The head of the 3 ← 0 band of ³¹P³⁵Cl

For the ³Σ⁻ state of ³¹P³⁵Cl, with electron spin ignored, let ρ = r/(2.031 Å) > 0 be the scaled bond length and z = 1 − 1/ρ. At rotational quantum number J, in cm⁻¹,

H_J = 0.2488(−d²/dρ² + J(J + 1)/ρ²) + V, V = 300300z² − 354000z³ − 180000z⁴ − 607000z⁵ + 11000000z⁶.

The constant B = 0.2488 belongs to the reduced mass 16.425 u. V was fitted to CCSD(T)/def2-TZVPP energies from 1.81 to 2.38 Å (rms error 2 cm⁻¹ about its unrounded minimum) and made to keep a single well outside that range; the rounded numbers define H_J.

Its eigenvalues are E(v, J), v = 0, 1, …. The R branch has lines R(J) = E(3, J + 1) − E(0, J). Find a J at which they stop rising and turn back, and prove it. All claims are about this model, not about experiment.

Bounds, including derived ones, are rounded outwards (lower ones down, upper ones up). Widths come from the rounded bounds, not all of which are printed.

An uncertified grid solution has rotational constants B₀ = 0.248057 and B₃ = 0.243573. With m = J + 1 the lines are then near 1610.72 + 0.49163m − 0.004484m², highest at J ≈ 53.8. The centrifugal term −4Dm³, with D = 0.2488²/300300 = 2.06×10⁻⁷, moves this to 53.0, and the grid's own lines peak at J = 53. A proof needs opposite signs for

R(53) − R(52) = E(3, 54) − E(3, 53) − E(0, 53) + E(0, 52),
R(54) − R(53) = E(3, 55) − E(3, 54) − E(0, 54) + E(0, 53).

Upper bounds alone decide neither. Sharp lower bounds up to v = 3 need a rough one on v = 4. Sturm's theorem gives V ≥ 236000(z − 0.002)² − 5 on z < 1. This Kratzer potential has the exact levels 236000·0.998²·(1 − g/n²) − 5, with g = 236000/0.2488 = 948553.055 and n = v + ½ + √(g + (J + ½)²). Hence E(4, 52) ≥ 2823.8 (n = 979.850862), E(4, 53) ≥ 2849.6 (n = 979.905200), E(4, 54) ≥ 2875.8 (n = 979.960560) and E(4, 55) ≥ 2902.5 (n = 980.016942).

At J = 54, the 4 functions ρ^(1084.2 + k) exp(−1074ρ), k = 0, 1, 2, 3, have Ritz values θ = 1007.6459, 1545.1395, 2077.8575, 2605.9485, rounded up. The residuals (H − θᵢ)φᵢ of the Ritz vectors have the Gram matrix

G ≈ [9.36188, −52.0140, 4.48742, 2.72067; −52.0140, 294.983, −87.0028, 38.1523; 4.48742, −87.0028, 751.571, −224.316; 2.72067, 38.1523, −224.316, 1465.14].

The distances to 2875.8 are d = 1868.15, 1330.66, 797.943, 269.852. Lehmann's lower bounds are the eigenvalues of the matrix form of Temple's formula,

θᵢδᵢⱼ − Gᵢⱼ/√(dᵢdⱼ) ≈ [1007.6409, 0.0330, −0.0037, −0.0038; 0.0330, 1544.9178, 0.0844, −0.0637; −0.0037, 0.0844, 2076.9156, 0.4834; −0.0038, −0.0637, 0.4834, 2600.5191],

namely E(0, 54) ≥ 1007.6408, E(1, 54) ≥ 1544.9177, E(2, 54) ≥ 2076.9151 and E(3, 54) ≥ 2600.5195.

The table's first two rows take their upper bounds from ρ^1084.2 to ρ^1087.2, times exp(−1074ρ), and each later row adds one power at either end. Widths of enclosures are relative to 2B = 0.4976, the spacing of lines near the band's origin. Bounds that are not printed are kept to 7 decimals. Lehmann's times leave out optimizing the Kratzer potential and the exponents.

lower bounds | width of E(0, 54) | width of E(3, 54) | R(53) − R(52) | R(54) − R(53) | time
Kratzer | 7810% | 41100% | [−244, 244] | [−244, 244] | 300 ms
Lehmann, 4 functions | 1.0% | 1090% | [−6, 6] | [−6, 6] | 30 ms
Lehmann, 6 functions | 0.0030% | 1060% | [−6, 6] | [−6, 6] | 40 ms
Lehmann, 8 functions | 2.0×10⁻⁵% | 1.9% | [−0.006, 0.014] | [−0.015, 0.005] | 40 ms
Lehmann, 10 functions | 2.0×10⁻⁵% | 0.031% | [0.00396, 0.00426] | [−0.00533, −0.00500] | 50 ms
Lehmann, 12 functions | 2.0×10⁻⁵% | 0.0015% | [0.004106, 0.004122] | [−0.005164, −0.005149] | 50 ms

Both signs are first decided with 10 functions. The last row gives

J | E(0, J) | E(3, J + 1) | R(J)
52 | [954.8103836, 954.8103837] | [2578.8637297, 2578.8637370] | [1624.0533460, 1624.0533534]
53 | [980.9814606, 980.9814607] | [2605.0389207, 2605.0389281] | [1624.0574600, 1624.0574675]
54 | [1007.6415534, 1007.6415535] | [2631.6938570, 2631.6938644] | [1624.0523035, 1624.0523110]

So the R branch of ³¹P³⁵Cl turns back at J = 53, about 13.3 cm⁻¹ above the band's origin. The rigid estimate 53.8 is 1 line too late, and the corrected one, 53.0, names the right line.

Gaps and ratios use the printed bounds unless stated. Intermediate decimals and uncertified values are each rounded from full precision, but the formula for the lines and both estimates of J use the printed constants.